Is FCO⁺ linear or bent?

Let ρ be the departure of the F–C–O angle of FCO⁺ from 180°, in radians, and model the bend as motion in a whole plane with radius ρ. In cm⁻¹,

H = −5.58∇² + V, V = 14422ρ² + 1553ρ⁴.

V was fitted to CCSD(T)/def2-TZVPP energies along a relaxed scan to ρ = 0.8 (rms error 1 cm⁻¹), and K = 5.58 comes from the mass-weighted length of that path's inner part; the rounded numbers define H. Its levels E(n, ℓ) have n radial nodes and angular momentum ℓ. Bound γ = 1 − 4[E(0,1) − E(0,0)]/[E(1,0) − E(0,0)], which is −1 for a harmonic linear molecule and +1 for a rigidly bent one. All claims are about this model, not about experiment.

Bounds, including derived ones, are rounded outwards (lower ones down, upper ones up). Slacks come from the printed numbers.

V is lowest at 180°, with harmonic quantum 2√(5.58·14422) = 567.4. Put t = ρ². The uncertainty relation in sector ℓ is ⟨−∇²⟩⟨t⟩ ≥ (ℓ + 1)², so a line under V(t) gives a bound. V exceeds its tangent at t = b by 1553(t − b)². For ℓ = 0, b = 0.02 gives −0.621 + 2√(5.58·14484.12), so E(0,0) ≥ 567.96. For ℓ = 1, b = 0.04 gives −2.48 + 4√(5.58·14546.24), so E(0,1) ≥ 1137.1. For ℓ = 2, b = 0.06 gives −5.59 + 6√(5.58·14608.36), so E(0,2) ≥ 1707.4.

From above, the radial function ρ^p exp(−kt) has ⟨tʲ⟩ = (p + 1)…(p + j)/(2k)ʲ and kinetic energy 2Kk(1 + ℓ²/p), or 2Kk at ℓ = 0. For ℓ = 0, p = 0 and k = 25.5 give kinetic energy 284.58000 and ⟨V⟩ = 282.78431 + 1.19416, so E(0,0) ≤ 568.5585. For ℓ = 1, p = 1 and k = 25.6 give kinetic energy 571.39200 and ⟨V⟩ = 563.35938 + 3.55453, so E(0,1) ≤ 1138.3060. For ℓ = 2, p = 2 and k = 25.6 give kinetic energy 857.08800 and ⟨V⟩ = 845.03906 + 7.10907, so E(0,2) ≤ 1709.2362.

Barta's bound, the least local energy Hψ/ψ of a nodeless radial function, can follow the shape of V. The function exp(−27.0274t)(1 + 0.915t)^1.7 has local energy

(568.533 + 1044.34t + 330.604t² + 1266.06t³ + 1300.21t⁴)/(1 + 0.915t)²,

which dips to 568.5328 at t = 0 and 568.5313 at t = 0.053. The table gives its minimum, checked by Sturm's theorem, and each bound's slack, which is its distance to the opposite bound in the last row of the final table, relative to the zero-point energy 568.6.

ℓ | Barta's function | bound | slack | slack of the tangent | slack from above
0 | exp(−27.0274t)(1 + 0.915t)^1.7 | 568.531 | 0.0047% | 0.11% | 0.00017%
1 | ρ exp(−27.9873t)(1 + 0.553t)^4.5 | 1138.265 | 0.0068% | 0.21% | 0.00042%
2 | ρ² exp(−28.5205t)(1 + 0.468t)^6.4 | 1709.170 | 0.011% | 0.32% | 0.00090%

E(1,0) has a node, so Barta's bound does not reach it. Write V = −14.612177 + 14723.282ρ² + 1553(ρ² − 0.097)², and replace the square of R = ρ² − 0.097 by RPR ≤ R², where P projects on N states of the oscillator in front, as Bazley and Fox do. That lowers every level and leaves a finite matrix. With Ritz values from above, in N + 1 states:

N | E(0,0) | E(0,1) | E(0,2) | E(1,0) | γ | time
1 | [567.97, 568.56] | [1137.1, 1138.4] | [1707.4, 1709.3] | [1705.7, 1710.5] | [−1.007, −0.990] | 10 ms
2 | [568.55751, 568.55755] | [1138.3036, 1138.3038] | [1709.2311, 1709.2312] | [1708.0, 1710.5] | [−1.0001, −0.9957] | 10 ms
3 | [568.55754, 568.55755] | [1138.3036, 1138.3038] | [1709.2311, 1709.2312] | [1710.4160, 1710.4161] | [−0.995857, −0.995855] | 10 ms

So in this model FCO⁺ is close to the linear limit. E(1,0) − E(0,2), which is zero for an oscillator, lies in [1.1848, 1.1850]; first order in 1553ρ⁴ gives 2·1553·5.58/14422 = 1.20.

Gaps and ratios use the printed bounds unless stated. Intermediate decimals and uncertified values are each rounded from full precision. The verdict uses the row N = 3.